A particle on a graph of eight sites and ten bonds with four leads

A particle hops with amplitude −1 along the bonds 1–2, 1–3, 2–3, 3–4, 3–5, 4–6, 5–6, 6–7, 6–8, 7–8, and along semi-infinite chains: one at site 2, one at site 3 and two at site 7. The graph's sites have energies ε, and the chains' sites 0. Is the bottom of the spectrum, E₀, a bound state below the band edge −2?
  (a) ε = (2, 1, 2, 3, 1, 0, 1, 2)
  (b) ε = (−1, −1, 1, 0, 1, 1, 0, 1)
  (c) ε = (0, 0, 0, 0, 1, 0, 1, 0)
  (d) ε = (1, 1, 1, 0, 1, 0, 1, 3)

Bounds are rounded outwards (lower ones down, upper ones up). Percentages come from the rounded numbers as printed.

(a) No hopping is positive, so for any positive ψ, H minus the ratios Hψ/ψ is a sum of squares. The least ratio is therefore a lower bound, even if ψ is not normalizable. Let ψ change by a factor x with each step out along a chain, where the ratio is then −x − 1/x. With x = 8/11 and ψ = (4, 6, 10, 8, 13, 30, 27, 14), Hψ on the graph is
  8 − 6 − 10 = −8, 6 − 4 − 10 − 48/11 = −136/11, 20 − 4 − 6 − 8 − 13 − 80/11 = −201/11, 24 − 10 − 30 = −16, 13 − 10 − 30 = −27, −8 − 13 − 27 − 14 = −62, 27 − 30 − 14 − 432/11 = −619/11, 28 − 30 − 27 = −29
The least ratio is −619/297 there and −185/88 outside, so E₀ ≥ −185/88 ≥ −2.1023.

For an upper bound, take x = 3/4 and ψ = (1, 1, 2, 2, 3, 8, 7, 4). A chain at site i has the amplitudes ψᵢx, ψᵢx², …, which add ψᵢ²x²/(1 − x²) to the squared norm and −2ψᵢ²x/(1 − x²) to the energy. Over the chains Σψᵢ² = 103, so ⟨H⟩ = [−2(1 + 2 + 2 + 4 + 6 + 16 + 24 + 56 + 32 + 28) + 2 + 1 + 8 + 12 + 9 + 49 + 32 − 103·(24/7)]/[148 + 103·(9/7)] = −4075/1963 ≤ −2.0759. As that is below −2, the particle binds.

Hence −2.1023 ≤ E₀ ≤ −2.0759, a gap of 35% of the trial state's binding energy (2.0759 − 2 = 0.0759). Numerically (uncertified) E₀ ≈ −2.0811, so the lower bound has 80% of the slack.

(b) With x = 2/5 and ψ = (25, 29, 20, 10, 7, 7, 6, 4), Hψ is
  −25 − 29 − 20 = −74, −29 − 25 − 20 − 58/5 = −428/5, 20 − 25 − 29 − 10 − 7 − 8 = −59, −20 − 7 = −27, 7 − 20 − 7 = −20, 7 − 10 − 7 − 6 − 4 = −20, −7 − 4 − 24/5 = −79/5, 4 − 7 − 6 = −9
The least ratio is −74/25 there and −29/10 outside, so E₀ ≥ −2.96.

For an upper bound, take x = 2/5 and ψ = (8, 9, 6, 3, 2, 2, 1, 1). Over the chains Σψᵢ² = 119, so ⟨H⟩ = [−2(72 + 48 + 54 + 18 + 12 + 6 + 4 + 2 + 2 + 1) − 64 − 81 + 36 + 4 + 4 + 1 − 119·(20/21)]/[200 + 119·(4/21)] = −977/334 ≤ −2.9251. As that is below −2, the particle binds.

Hence −2.96 ≤ E₀ ≤ −2.9251, a gap of 3.8% of the trial state's binding energy (2.9251 − 2 = 0.9251). Numerically E₀ ≈ −2.9302, so the lower bound has 85% of the slack.

(c) With x = 3/7 and ψ = (19, 21, 30, 18, 13, 19, 11, 11), Hψ is
  −21 − 30 = −51, −19 − 30 − 9 = −58, −19 − 21 − 18 − 13 − 90/7 = −587/7, −30 − 19 = −49, 13 − 30 − 19 = −36, −18 − 13 − 11 − 11 = −53, 11 − 19 − 11 − 66/7 = −199/7, −19 − 11 = −30
The least ratio is −587/210 there and −58/21 outside, so E₀ ≥ −587/210 ≥ −2.7953.

For an upper bound, take x = 3/7 and ψ = (4, 5, 7, 4, 3, 4, 2, 2). Over the chains Σψᵢ² = 82, so ⟨H⟩ = [−2(20 + 28 + 35 + 28 + 21 + 16 + 12 + 8 + 8 + 4) + 9 + 4 − 82·(21/20)]/[139 + 82·(9/40)] = −8662/3149 ≤ −2.7507. As that is below −2, the particle binds.

Hence −2.7953 ≤ E₀ ≤ −2.7507, a gap of 5.9% of the trial state's binding energy (2.7507 − 2 = 0.7507). Numerically E₀ ≈ −2.7547, so the lower bound has 91% of the slack.

(d) With x = 3/5 and ψ = (12, 14, 24, 23, 16, 29, 18, 9), Hψ is
  12 − 14 − 24 = −26, 14 − 12 − 24 − 42/5 = −152/5, 24 − 12 − 14 − 23 − 16 − 72/5 = −277/5, −24 − 29 = −53, 16 − 24 − 29 = −37, −23 − 16 − 18 − 9 = −66, 18 − 29 − 9 − 108/5 = −208/5, 27 − 29 − 18 = −20
The least ratio is −37/16 there and −34/15 outside, so E₀ ≥ −37/16 = −2.3125.

For an upper bound, take x = 3/5 and ψ = (3, 4, 7, 7, 5, 9, 6, 3). Over the chains Σψᵢ² = 137, so ⟨H⟩ = [−2(12 + 21 + 28 + 49 + 35 + 63 + 45 + 54 + 27 + 18) + 9 + 16 + 49 + 25 + 36 + 27 − 137·(15/8)]/[274 + 137·(9/16)] ≤ −2.2755. As that is below −2, the particle binds.

Hence −2.3125 ≤ E₀ ≤ −2.2755, a gap of 13% of the trial state's binding energy (2.2755 − 2 = 0.2755). Numerically E₀ ≈ −2.2785, so the lower bound has 92% of the slack.